Three-index conditions on a few orbitals: HSiO, (7e, 6o)

The model geometry is Cs, with these bond lengths in Å: Si–O 1.54; Si–H 1.54. Angle: H–Si–O 119°. H is the Coulomb Hamiltonian of 7 electrons in the 6 natural orbitals of a ²A′ CASSCF/cc-pVDZ solution, with 8 inner orbitals (7 a′, 1 a″) kept full. This finite model is defined by its integrals in double precision, and its lower bounds say nothing about the continuum.

Orbitals (Cs labels; main atomic weights):
1 (a′): in-plane π(Si–O); O 2p 71%, Si 3p 17%
2 (a′): σ(Si–O); O 2p 77%, Si 3p 13%
3 (a″): π(Si–O); O 2p 76%, Si 3p 23%
4 (a′): mixed; Si 3p 38%, Si 3s 27%, O 2p 22%
5 (a″): π*(Si–O); Si 3p 66%, O 2p 22%, non-valence 12%
6 (a′): σ*(Si–O); Si 3p 36%, Si 3s 17%, O 2p 13%, non-valence 24%

The determinant Φ with occupations |222100⟩ and unpaired spins up lies at −364.3032 hartree. E is H's lowest doublet eigenvalue, in millihartree (mEh) from there, and −E will be called the correlation energy. On which orbitals must T1 and T2′ be imposed to mend the DQG lower bound?

Energy bounds are rounded outwards (lower ones down, upper ones up). The gaps and percentages that follow come from the printed numbers.

⟨H⟩ is linear in the one- and two-electron density matrices (the moments), so its minimum under conditions that every state obeys is a lower bound, here certified in interval arithmetic. The minimizing moments are called the optimum. With annihilators a, occupations n = a†a and their total N, ⟨B†B⟩ ≥ 0 for any linear combination B of monomials aa (D), a†a† (Q) or a†a (G). For aaa (T1) or a†aa (T2), the three-electron terms cancel in ⟨B†B + BB†⟩ ≥ 0. T2′ is ⟨B†B + CC†⟩ ≥ 0, where C is of type a†aa and B adds single annihilators to it. With S_z = S = 1/2, the sum rules are ⟨X(N↑ − 4)⟩ = ⟨X(N↓ − 3)⟩ = ⟨XS₊⟩ = 0 for X = 1 or a†a.

Full CI (108 ²A′ functions) gives a state Ψ with the leading weights |222100⟩ 0.946, |220120⟩ 0.017, |121210⟩ 0.013, |211111⟩ 0.011, |202102⟩ 0.0053, |112201⟩ 0.0035 and occupations 1.980, 1.972, 1.937, 1.018, 0.064, 0.029. Ψ proves E ≤ −84.989 and is numerically exact, so a lower bound's gap to that is its own slack. DQG gives E ≥ −88.29 in 0.2 s, a gap of 3.301 mEh, or 3.9% of the correlation energy.

Restricted to k orbitals, T1 and T2′ are matrices with one row for each operator, or C(2k,3) + 2k C(2k,2) + 2k rows. The DQG optimum, with (uncertified) occupations 1.977, 1.970, 1.931, 1.022, 0.070, 0.031, violates them by over 10⁻⁵ on 1 of the 15 pairs, 11 of the 20 triples and 15 of the 15 quadruples of orbitals. An eigenvalue is the least value of a condition's mean square over B with coefficients of norm 1. Each line below adds the conditions on one of the most violated sets to DQG, or on all sets of a size at once, as separate matrices.
orbitals | rows | lowest eigenvalue | E ≥ | DQG gap closed
{2,6} | 32 | −0.00014 | −88.29 | 0%
{2,5,6} | 116 | −0.0018 | −88.18 | 3.3%
{1,4,5} | 116 | −0.00097 | −88.26 | 0.9%
{2,3,6} | 116 | −0.00097 | −88.21 | 2.4%
{2,3,5,6} | 288 | −0.0025 | −87.81 | 15%
{1,2,5,6} | 288 | −0.0019 | −88.05 | 7.3%
{2,4,5,6} | 288 | −0.0019 | −88.09 | 6.1%
{1,2,4,6} | 288 | −0.0017 | −87.99 | 9.1%
all pairs | 480 | – | −88.29 | 0%
all triples | 2320 | – | −88.11 | 5.5%
all quadruples | 4320 | – | −87.58 | 22%

Now grow the best of those quadruples, 2 [σ(Si–O)], 3 [π(Si–O)], 5 [π*(Si–O)] and 6 [σ*(Si–O)], by adding each time the orbital that exposes the lowest eigenvalue. The DQG optimum violates T1 on the set. For B = a₆↓a₃↓a₂↓ (braces are anticommutators), {B†, B} = n₂↓n₃↓n₆↓ + (1−n₂↓)(1−n₃↓)(1−n₆↓) = 1 − n₂↓ − n₃↓ − n₆↓ + n₂↓n₃↓ + n₂↓n₆↓ + n₃↓n₆↓ has the mean 0.0002 in Ψ, but −0.0010 in that optimum.
The DQG optimum violates T2′ on the set. Take B₁ = a†₅↑a₆↓a₂↑ and B₂ = a†₅↓a₆↓a₂↓.
rounded mean of | Ψ | DQG
{B₁†, B₁} = n₂↑(1−n₅↑)n₆↓ + (1−n₂↑)n₅↑(1−n₆↓) = n₅↑ − n₂↑n₅↑ + n₂↑n₆↓ − n₅↑n₆↓ | 0.0055 | 0.0036
{B₂†, B₂} = n₂↓(1−n₅↓)n₆↓ + (1−n₂↓)n₅↓(1−n₆↓) | 0.0015 | −0.0001
{B₁†, B₂} = −[n₆↓ + (1−n₆↓)]a†₂↑a†₅↓a₅↑a₂↓ = −a†₂↑a†₅↓a₅↑a₂↓ | −0.0017 | −0.0026
The last column's −0.0001 for B₂ is already impossible, and the cross term makes it worse. For B = B₁ + 2B₂, ⟨B†B + BB†⟩ = 0.0036 − 4×0.0001 − 4×0.0026 = −0.0072, against 0.0047 in Ψ. With 288 rows on {2,3,5,6} (0.3 s), E ≥ −87.81: 15% of the DQG gap is closed.

Adding orbital 1 or 4 would expose an eigenvalue of −0.00091 or −0.0012, so 4 [mixed] is next. The previous optimum violates T1 on the enlarged set. Take B₁ = a₆↓a₄↓a₃↓, B₂ = a₅↓a₄↓a₂↓ and B₃ = a₆↓a₃↓a₂↓.
rounded mean of | Ψ | optimum
{B₁†, B₁} = n₃↓n₄↓n₆↓ + (1−n₃↓)(1−n₄↓)(1−n₆↓) = 1 − n₃↓ − n₄↓ − n₆↓ + n₃↓n₄↓ + n₃↓n₆↓ + n₄↓n₆↓ | 0.02192 | 0.02287
{B₂†, B₂} = n₂↓n₄↓n₅↓ + (1−n₂↓)(1−n₄↓)(1−n₅↓) | 0.01439 | 0.01643
{B₃†, B₃} = n₂↓n₃↓n₆↓ + (1−n₂↓)(1−n₃↓)(1−n₆↓) | 0.00019 | 0.00017
{B₁†, B₂} = [n₄↓ + (1−n₄↓)]a†₃↓a†₆↓a₅↓a₂↓ = a†₃↓a†₆↓a₅↓a₂↓ | −0.01510 | −0.01653
{B₁†, B₃} = −[n₃↓n₆↓ − (1−n₃↓)(1−n₆↓)]a†₄↓a₂↓ = (1 − n₃↓ − n₆↓)a†₄↓a₂↓ | 0.00008 | 0.00014
{B₂†, B₃} = [n₂↓ + (1−n₂↓)]a†₄↓a†₅↓a₆↓a₃↓ = a†₄↓a†₅↓a₆↓a₃↓ | 0.00029 | 0.00104
For B = 2B₁ + 3B₂ − 11B₃, the last column gives ⟨B†B + BB†⟩ = 4×0.02287 + 9×0.01643 + 121×0.00017 − 12×0.01653 − 44×0.00014 − 66×0.00104 = −0.01324, against 0.03632 in Ψ.
The previous optimum violates T2′ on the enlarged set. Take B₁ = a†₆↓a₅↑a₂↑, B₂ = a†₅↓a₆↑a₄↑ and B₃ = a†₅↓a₆↑a₂↑, with {B₁†, B₂} = 0.
rounded mean of | Ψ | optimum
{B₁†, B₁} = n₂↑n₅↑(1−n₆↓) + (1−n₂↑)(1−n₅↑)n₆↓ = n₆↓ + n₂↑n₅↑ − n₂↑n₆↓ − n₅↑n₆↓ | 0.03281 | 0.03544
{B₂†, B₂} = n₄↑(1−n₅↓)n₆↑ + (1−n₄↑)n₅↓(1−n₆↑) | 0.00975 | 0.00991
{B₃†, B₃} = n₂↑(1−n₅↓)n₆↑ + (1−n₂↑)n₅↓(1−n₆↑) | 0.00097 | 0.00058
{B₁†, B₃} = −[n₂↑ + (1−n₂↑)]a†₅↑a†₅↓a₆↓a₆↑ = −a†₅↑a†₅↓a₆↓a₆↑ | −0.00299 | −0.00281
{B₂†, B₃} = [(1−n₅↓)n₆↑ − n₅↓(1−n₆↑)]a†₄↑a₂↑ = −(n₅↓ − n₆↑)a†₄↑a₂↑ | 0.00144 | 0.00249
For B = B₁ − 2B₂ + 8B₃, the last column gives ⟨B†B + BB†⟩ = 0.03544 + 4×0.00991 + 64×0.00058 − 16×0.00281 − 32×0.00249 = −0.01244, against 0.03997 in Ψ. With 580 rows on {2,3,4,5,6} (0.5 s), E ≥ −87.38: 28% of the DQG gap is closed.

Orbital 1 [in-plane π(Si–O)] comes last. The previous optimum violates T1 on the enlarged set. Take B₁ = a₅↓a₂↓a₁↓, B₂ = a₄↓a₃↓a₂↓ and B₃ = a₄↓a₃↓a₁↓.
rounded mean of | Ψ | optimum
{B₁†, B₁} = n₁↓n₂↓n₅↓ + (1−n₁↓)(1−n₂↓)(1−n₅↓) = 1 − n₁↓ − n₂↓ − n₅↓ + n₁↓n₂↓ + n₁↓n₅↓ + n₂↓n₅↓ | 0.02192 | 0.02395
{B₂†, B₂} = n₂↓n₃↓n₄↓ + (1−n₂↓)(1−n₃↓)(1−n₄↓) | 0.01279 | 0.01327
{B₃†, B₃} = n₁↓n₃↓n₄↓ + (1−n₁↓)(1−n₃↓)(1−n₄↓) | 0.00013 | 0.00011
{B₁†, B₂} = −[n₂↓ + (1−n₂↓)]a†₁↓a†₅↓a₄↓a₃↓ = −a†₁↓a†₅↓a₄↓a₃↓ | 0.01639 | 0.01778
{B₁†, B₃} = [n₁↓ + (1−n₁↓)]a†₂↓a†₅↓a₄↓a₃↓ = a†₂↓a†₅↓a₄↓a₃↓ | −0.00057 | −0.00047
{B₂†, B₃} = [n₃↓n₄↓ − (1−n₃↓)(1−n₄↓)]a†₂↓a₁↓ = −(1 − n₃↓ − n₄↓)a†₂↓a₁↓ | −0.00042 | 0.00005
For B = 2B₁ − 3B₂ + 3B₃, the last column gives ⟨B†B + BB†⟩ = 4×0.02395 + 9×0.01327 + 9×0.00011 − 12×0.01778 − 12×0.00047 − 18×0.00005 = −0.00368, against 0.00800 in Ψ.
The previous optimum violates T2′ on the enlarged set. Take B₁ = a†₆↑a₂↓a₁↓, B₂ = a†₅↑a₃↓a₁↓ and B₃ = a†₁↑a₄↓a₁↓.
rounded mean of | Ψ | optimum
{B₁†, B₁} = n₁↓n₂↓(1−n₆↑) + (1−n₁↓)(1−n₂↓)n₆↑ = n₆↑ + n₁↓n₂↓ − n₁↓n₆↑ − n₂↓n₆↑ | 0.96413 | 0.96206
{B₂†, B₂} = n₁↓n₃↓(1−n₅↑) + (1−n₁↓)(1−n₃↓)n₅↑ | 0.95259 | 0.94955
{B₃†, B₃} = (1−n₁↑)n₁↓n₄↓ + n₁↑(1−n₁↓)(1−n₄↓) | 0.00091 | 0.00059
{B₁†, B₂} = −[n₁↓ + (1−n₁↓)]a†₂↓a†₅↑a₆↑a₃↓ = −a†₂↓a†₅↑a₆↑a₃↓ | 0.00441 | 0.00501
{B₁†, B₃} = [n₁↓ + (1−n₁↓)]a†₁↑a†₂↓a₆↑a₄↓ = a†₁↑a†₂↓a₆↑a₄↓ | 0.00868 | 0.01243
{B₂†, B₃} = [n₁↓ + (1−n₁↓)]a†₁↑a†₃↓a₅↑a₄↓ = a†₁↑a†₃↓a₅↑a₄↓ | 0.02430 | 0.02495
For B = B₁ + B₂ − 49B₃, the last column gives ⟨B†B + BB†⟩ = 0.96206 + 0.94955 + 2401×0.00059 + 2×0.00501 − 98×0.01243 − 98×0.02495 = −0.32502, against 0.87841 in Ψ. With 1,024 rows on {1,2,3,4,5,6} (1.8 s), E ≥ −85.291: 91% of the DQG gap is closed, and 0.302 mEh (0.36% of the correlation energy) is left.

Leaving one orbital out loses part of the full gain, from DQG to T1 and T2′ on all orbitals:
orbital | occupation in Ψ | E ≥ | share of the full gain lost
1 [in-plane π(Si–O)] | 1.980 | −87.38 | 70%
2 [σ(Si–O)] | 1.972 | −87.87 | 86%
3 [π(Si–O)] | 1.937 | −87.66 | 79%
4 [mixed] | 1.018 | −87.31 | 67%
5 [π*(Si–O)] | 0.064 | −87.73 | 81%
6 [σ*(Si–O)] | 0.029 | −87.98 | 90%